Is there a gap in a qutrit chain with the moves 02 ↔ 20 and 12 ↔ 21?

Each site of an infinite chain has the states |0⟩, |1⟩, |2⟩, and H = Σhᵢ, where hᵢ acts on 2 consecutive sites as P₁ + P₂ + (1/2)P₃, with orthogonal projectors on
P₁: 2|02⟩ − 3|20⟩
P₂: 3|12⟩ − 2|21⟩
P₃: the span of |01⟩, |10⟩, |22⟩
Bound Δ, the infimum of the positive spectrum over all finite defects and domain walls between zero-energy states.

All bounds are rounded outwards (lower ones down, upper ones up). The percentage width comes from the printed bounds, as does the percentage after “at least”, which is rounded down.

The moves conserve the counts N(1) and N(2). Up to period 3, the repeating patterns on which no term acts are 0 and 1.

Upper bounds. H maps a finite defect in such patterns only to other shapes and positions of it, and any positive level among these is at least Δ (z is the Bloch phase per step, tried at ±1). A search of hundreds of defects for low levels gave these examples:
- …000 111… cannot move. On it H = 1/2.
- …000 2 000… only hops, in steps of 1. On it 13H = 13 − 6z − 6z⁻¹. At z = 1 this is 1/13.

On 3 sites, h₁+h₂ splits the strings on which it acts into connected classes:
001 (and 3 more with this spectrum): 1/2
002 020 200 (and 1 more with this spectrum): [[4,−6,0], [−6,13,−6], [0,−6,9]]/13, eigenvalues 0, 7/13, 19/13
010 (and 2 more with this spectrum): 1
012 021 201: [[31,−12,0], [−12,16,−12], [0,−12,31]]/26, characteristic polynomial (26x − 31)(26x² − 47x + 8), eigenvalues (47 − 9√17)/52, 31/26, (47 + 9√17)/52
022 202 220 (and 1 more with this spectrum): [[21,−12,0], [−12,26,−12], [0,−12,31]]/26, characteristic polynomial (x − 1)(676x² − 1352x + 363), eigenvalues (26 − √313)/26, 1, (26 + √313)/26
102 120 210: [[21,−12,0], [−12,36,−12], [0,−12,21]]/26, characteristic polynomial (26x − 21)(26x² − 57x + 18), eigenvalues (57 − 9√17)/52, 21/26, (57 + 9√17)/52

A short certificate, checked exactly, is M = 0.5{h₁,h₂} + 0.5{h₂,h₃} + {h₁,h₃} + ΣᵢΣ_P aᵢ(P) g(P) Pᵢ ≥ 0, where h = Σg(P) P:
projector | g | a₁, a₂, a₃ | g − Σa
P₁ | 1 | 0.27, 0.45, 0.22 | 0.06
P₂ | 1 | 0.2, 0.45, 0.29 | 0.06
P₃ | 1/2 | 0.11, 0.22, 0.11 | 0.06
The anticommutators have total weight 1 at each distance up to 2, as in H², and farther terms commute and have products ≥ 0. So the translates of M add up to at most H² − 0.06H, and Δ ≥ 0.06.

Lower bounds. Let εₘ be the least nonzero level of m consecutive terms with open ends. Terms more than 1 apart commute, so their products are ≥ 0, and ‖h‖ ≤ 1. Squaring the block and adding its translates, as Knabe did, then gives Δ ≥ (mεₘ − 1)/(m − 1), which no length below makes positive. Gosset and Mozgunov's weights j(m + 1 − j) on the terms give (ε₇ − 1/12) at m = 7. More flexibly, a semidefinite program makes Σᵢⱼhᵢhⱼ/(m − |i − j|) − γΣhᵢ/m + Y⊗1 − 1⊗Y ≥ 0 on the block, where Y acts on the excited states of m − 1 terms, within each class of strings that they connect. Over all translates Y cancels and only distant products are missing, so H² ≥ γH and Δ ≥ γ.
m | largest matrix | εₘ ≥ | in the class of | Gosset–Mozgunov | unknowns in Y | γ | seconds
2 | 3 | 0.1902 | 012 | none | 5 | fails (≈ −0.099) | 0.02
3 | 6 | 0.2030 | 0012 | none | 37 | 0.0769230 | 0.1
4 | 10 | 0.1886 | 00022 | none | – | not run | 0.04
5 | 20 | 0.1601 | 000022 | 0.0188 | – | not run | 0.1
6 | 35 | 0.1413 | 0000022 | 0.0354 | – | not run | 0.3
7 | 70 | 0.1283 | 00000022 | 0.0449 | – | not run | 0.7

What mattered at m = 3. Each version of that inequality is limited by a worst block state (uncertified), whose products at distance 0, 1, … add up to about the best γ, in units of its energy. With Y = 0 it has 24.6, 50.8, 24.6% of its energy on successive terms (averaged over degenerate states), whereas Y forces equal shares.
version | % of its energy in the leading parts of h | products by distance | γ
Y = 0 | P₃: 72, P₁: 14, P₂: 14 | 0.6405, −0.6612, 0.0288 | 0.00803
no products beyond distance 1 | P₃: 52, P₁: 24, P₂: 24 | 0.7412, −0.6918 | 0.0493
full | P₁: 50, P₂: 50 | 1.0000, −0.9231, ≈0 | 0.0769230

So 0.0769230 ≤ Δ ≤ 1/13, a width of under 0.001% of the upper bound. The level ε₇ exceeds Δ by at least 66%.